Weighted Anderson clusters for the spin-(1, ½, ½) Heisenberg distorted diamond chain

Each cell n ∈ ℤ has spins aₙ, bₙ and cₙ of lengths 1, ½ and ½ (ħ = 1), and

H = Σₙ [aₙ·bₙ + cₙ·aₙ₊₁ + 1.5 bₙ·cₙ + 0.25 (aₙ·cₙ + bₙ·aₙ₊₁)].

Bound the ground-state energy per cell, e, by sharing each coupling among its copies in a finite cluster, equally and then optimally.

Gaps come from the printed, rounded bounds.

If the translates of K add up to H, then e is at least K's lowest level. All bounds are verified and rounded outwards. On the consecutive sites a₁, b₁, c₁, a₂ (written a₁…a₂), equal shares give

K = a₁·b₁ + c₁·a₂ + (3/2) b₁·c₁ + (1/4) (a₁·c₁ + b₁·a₂).

For total spin 1, with a₁ + b₁ and a₁ + b₁ + c₁ of lengths (½, 0), (½, 1), (3/2, 1) or (3/2, 2), the matrix is [[−7/8, 13√2/24, 1/6, 0], [13√2/24, −3/2, 3√2/8, √10/24], [1/6, 3√2/8, −3/16, 11√5/48], [0, √10/24, 11√5/48, 1/16]]. The sectors of K begin at −(8 + √73)/8 ≈ −2.068 for total spin 0 (2 multiplets), −2.08242 for 1 (4), −1.25 for 2 (3) and 1.625 for 3 (1). The lowest is a root of 256λ³ + 576λ² − 36λ − 261. So e ≥ −2.0825.

On a₁…b₂, equal shares give

K = (1/2) (a₁·b₁ + a₂·b₂) + c₁·a₂ + (3/2) b₁·c₁ + (1/4) (a₁·c₁ + b₁·a₂).

The sectors of K begin at −2.127 for total spin ½ (6 multiplets), −1.800 for 3/2 (7), −1.057 for 5/2 (4) and 1.625 for 7/2 (1). So e ≥ −2.127.

The lowest multiplet has ⟨a₁·b₁⟩ = −0.85 and ⟨a₂·b₂⟩ = −1.00. To first order, moving part of a positive coupling to a copy with a higher mean raises the level. Optimizing and rounding gives

K = 0.98 a₁·b₁ + 0.02 a₂·b₂ + c₁·a₂ + 1.5 b₁·c₁ + 0.25 a₁·c₁ + 0.25 b₁·a₂.

The sectors of K begin at −2.08083 for total spin ½, −2.057 for 3/2, −1.238 for 5/2 and 1.625 for 7/2. So e ≥ −2.0809. This cluster's −2.0808 in the table below uses the shares before rounding.

Matrix-product states of bond dimension χ give e ≤ −2.027 (χ = 2), −2.078404 (χ = 4) and −2.078470 (χ = 8 to 48). For 10 of the 21 clusters tried, picked by their results, the table has the lower bound with equal shares, that level's total spin, and the bound with optimized shares. A gap is the distance to −2.078470 as a fraction of |e| ≈ 2.078470.

cluster | spins | states | equal shares | total spin | gap | optimized | gap | time
a₁…a₂ | 4 | 36 | −2.0825 | 1 | 0.19% | −2.0825 | 0.19% | 0.01 s
a₁…b₂ | 5 | 72 | −2.127 | ½ | 2.3% | −2.0808 | 0.11% | 0.03 s
a₁…c₂ | 6 | 144 | −2.200 | 1 | 5.8% | −2.0796 | 0.054% | 0.05 s
b₁…b₃ | 7 | 288 | −2.199 | ½ | 5.8% | −2.07917 | 0.034% | 0.06 s
a₁…b₃ | 8 | 864 | −2.106 | ½ | 1.3% | −2.07876 | 0.014% | 0.2 s
a₁…c₃ | 9 | 1728 | −2.144 | 0 | 3.2% | −2.07874 | 0.013% | 0.3 s
b₁…b₄ | 10 | 3456 | −2.155 | ½ | 3.7% | −2.078555 | 0.0041% | 0.5 s
c₁…c₄ | 10 | 3456 | −2.155 | ½ | 3.7% | −2.078555 | 0.0041% | 0.6 s
a₁…a₄ | 10 | 5184 | −2.078531 | 1 | 0.0029% | −2.078503 | 0.0016% | 0.5 s
a₁…b₄ | 11 | 10368 | −2.097 | ½ | 0.89% | −2.078494 | 0.0012% | 3 s

So −2.078494 ≤ e ≤ −2.078470. The lower bound comes from the row a₁…b₄, by a separate certificate that is not printed. On a₁…c₃ optimizing gains 0.06526. With the rest kept equal, reweighting aₙ·bₙ and cₙ·aₙ₊₁ alone recovers 91% of the unrounded gain; bₙ·cₙ alone, over 99.9%; aₙ·cₙ and bₙ·aₙ₊₁ alone, 48% (separate gains need not add up).

On a₁…b₄, the rounded shares below, listed from left to right, prove e ≥ −2.078542. This cluster's −2.078494 in the table above uses the shares before rounding. At the optimum, some state of the lowest level gives all copies of a term one mean. The means are uncertified.

term | copies' means at equal shares | new shares | common mean at the optimum | trial state
aₙ·bₙ | −0.91, −0.91, −0.91, −1.00 | 0.03, 0.49, 0.48, 0 | −0.940 | −0.940
cₙ·aₙ₊₁ | −0.91, −0.91, −0.91 | 0.5, 0.46, 0.04 | −0.940 | −0.940
bₙ·cₙ | −0.25, −0.25, −0.25 | 0.4, 0.71, 0.39 | −0.200 | −0.200
aₙ·cₙ | 0.23, 0.24, 0.24 | 0.02, 0.12, 0.11 | 0.203 | 0.204
bₙ·aₙ₊₁ | 0.24, 0.25, 0.25 | 0.12, 0.11, 0.02 | 0.203 | 0.204

Periodic rings have the uncertified energies per cell −2.0755 for 2 cells (above [−2.078494, −2.078470]), −2.0787 for 3 (below) and −2.078455 for 4 (above).

With coupling J on aₙ·cₙ and bₙ·aₙ₊₁, the cluster a₁…b₂ has these rounded best shares. The upper bounds use χ ≤ 16.

J | equal-share bound | shares of aₙ·bₙ | e ≥ | e ≤
0.125 | −2.207 | 0.9, 0.1 | −2.158 | −2.138
0.375 | −2.070 | 0.75, 0.25 | −2.058 | −2.039
0.5 | −2.060 | 0.35, 0.65 | −2.059 | −2.029
0.75 | −2.296 | 0.75, 0.25 | −2.277 | −2.140